An electron in a layer with an electric field and Robin walls: Temple and Lehmann bounds

In effective atomic units, H = −½ d²/dz² + 0.02z acts in the 1D continuum region 0 < z < 10, with ∂ψ/∂z = 0.25ψ at z = 0 and ∂ψ/∂z = −0.25ψ at z = 10. The electric force is 0.02, towards the left wall. Enclose E, the lowest level.

Bounds, including intermediate ones, are rounded outwards (lower ones down, upper ones up). Gaps and percentages come from the printed numbers.

If E < ρ ≤ E₂, the second level, then (H − E)(H − ρ) ≥ 0. That gives Temple's E ≥ ⟨H⟩ − variance/(ρ − ⟨H⟩) whenever ⟨H⟩ < ρ. Since 0.02z ≥ 0, and the second level without it is at least 0.08873, E₂ ≥ 0.08873. For a higher floor, a polynomial with one node whose local energy Hψ/ψ is proved to exceed 0.202 shows that E₂ does too. Rounding down, take ρ = 0.2.

Put z = 10x and write ψ = f(x). On 0 < x < 1,
  Hf = [−f″ + 40x f]/200.
The measure is dx, and f needs f′(0) = (5/2)f(0) and f′(1) = −(5/2)f(1). The first three basis functions are
  f₁ = 2 + 5x − 5x²,  Hf₁ = 1/20 + (2/5)x + x² − x³
  f₂ = 11x² − 9x³,  Hf₂ = −11/100 + (27/100)x + (11/5)x³ − (9/5)x⁴
  f₃ = 13x³ − 11x⁴,  Hf₃ = −(39/100)x + (33/50)x² + (13/5)x⁴ − (11/5)x⁵
i, j | ⟨fᵢ, fⱼ⟩ | ⟨fᵢ, Hfⱼ⟩ | ⟨Hfᵢ, Hfⱼ⟩
1, 1 | 49/6 | 23/24 | 1123/8400
1, 2 | 49/12 | 1689/2800 | 2949/28000
2, 2 | 97/35 | 3513/7000 | 1427/14000
1, 3 | 207/70 | 3967/8400 | 4481/50400
2, 3 | 53/24 | 5981/14000 | 58517/630000
3, 3 | 463/252 | 6037/15750 | 142789/1575000

Alone, f₁ has ⟨H⟩ = 23/196 ≈ 0.11735 and variance 0.002600. Subtracting 0.002600/0.08265 ≈ 0.03146 gives E ≥ 0.0858.
The 2×2 secular equation ε² − 0.3067597ε + 0.01964504 ≈ 0 has roots 0.091088 and 0.21568 (rounded up), so E ≤ 0.091088. Lehmann's vector, which maximizes the Temple bound, is near
  f = 2f₁ − f₂ = 4 + 10x − 21x² + 9x³,
  Hf = 21/100 + (53/100)x + 2x² − (21/5)x³ + (9/5)x⁴,
with ⟨H⟩ = 40369/401200 ≈ 0.1006 and variance 0.001150. Subtracting 0.001150/0.0994 ≈ 0.0116 gives E ≥ 0.0890.
The 3×3 secular equation ε³ − 0.6559778ε² + 0.1244165ε − 0.006594561 ≈ 0 has roots 0.089401, 0.20274 and 0.36384 (rounded up), so E ≤ 0.089401. Lehmann's vector is near
  f = 8f₁ − 9f₂ + 3f₃ = 16 + 40x − 139x² + 120x³ − 33x⁴,
  Hf = 139/100 − (2/5)x + (499/50)x² − (139/5)x³ + 24x⁴ − (33/5)x⁵,
with ⟨H⟩ ≈ 0.09159 and variance 2.510e-4. Subtracting 2.510e-4/0.1084 ≈ 0.00232 gives E ≥ 0.08927.

More polynomials close the gap, which is given relative to Δ = E₂ − E ≈ 0.113:
functions | Ritz upper | Temple with Ritz's vector | Lehmann lower | gap/Δ | seconds
1 | 0.118 | 0.085 | 0.085 | 0.29 | 0.002
2 | 0.0911 | 0.0870 | 0.0891 | 0.018 | 0.002
3 | 0.08941 | 0.08914 | 0.08927 | 0.0012 | 0.004
4 | 0.08940 | 0.08916 | 0.08928 | 0.0011 | 0.005
6 | 0.089373870 | 0.089373762 | 0.089373785 | 7.5e-7 | 0.008
8 | 0.0893738664 | 0.0893738613 | 0.0893738626 | 3.4e-8 | 0.01

The lower bound that each floor gives, with three functions:
floor | ρ | Lehmann
potential's minimum | 0.08873 | no bound
local energy | 0.202 | 0.089344
At ρ = 0.2, raising the lower bound from 0.08927 to 0.0893738626 closes 74% of the 3-function gap.

The lowest level of H + gz is concave in g, with slope ⟨z⟩. Local-energy bounds put it above 0.08964022 at g = 0.0001, above 0.08910695 at g = −0.0001 and below 0.08937387 at g = 0. The two chords give 2.6635 ≤ ⟨z⟩ ≤ 2.6692.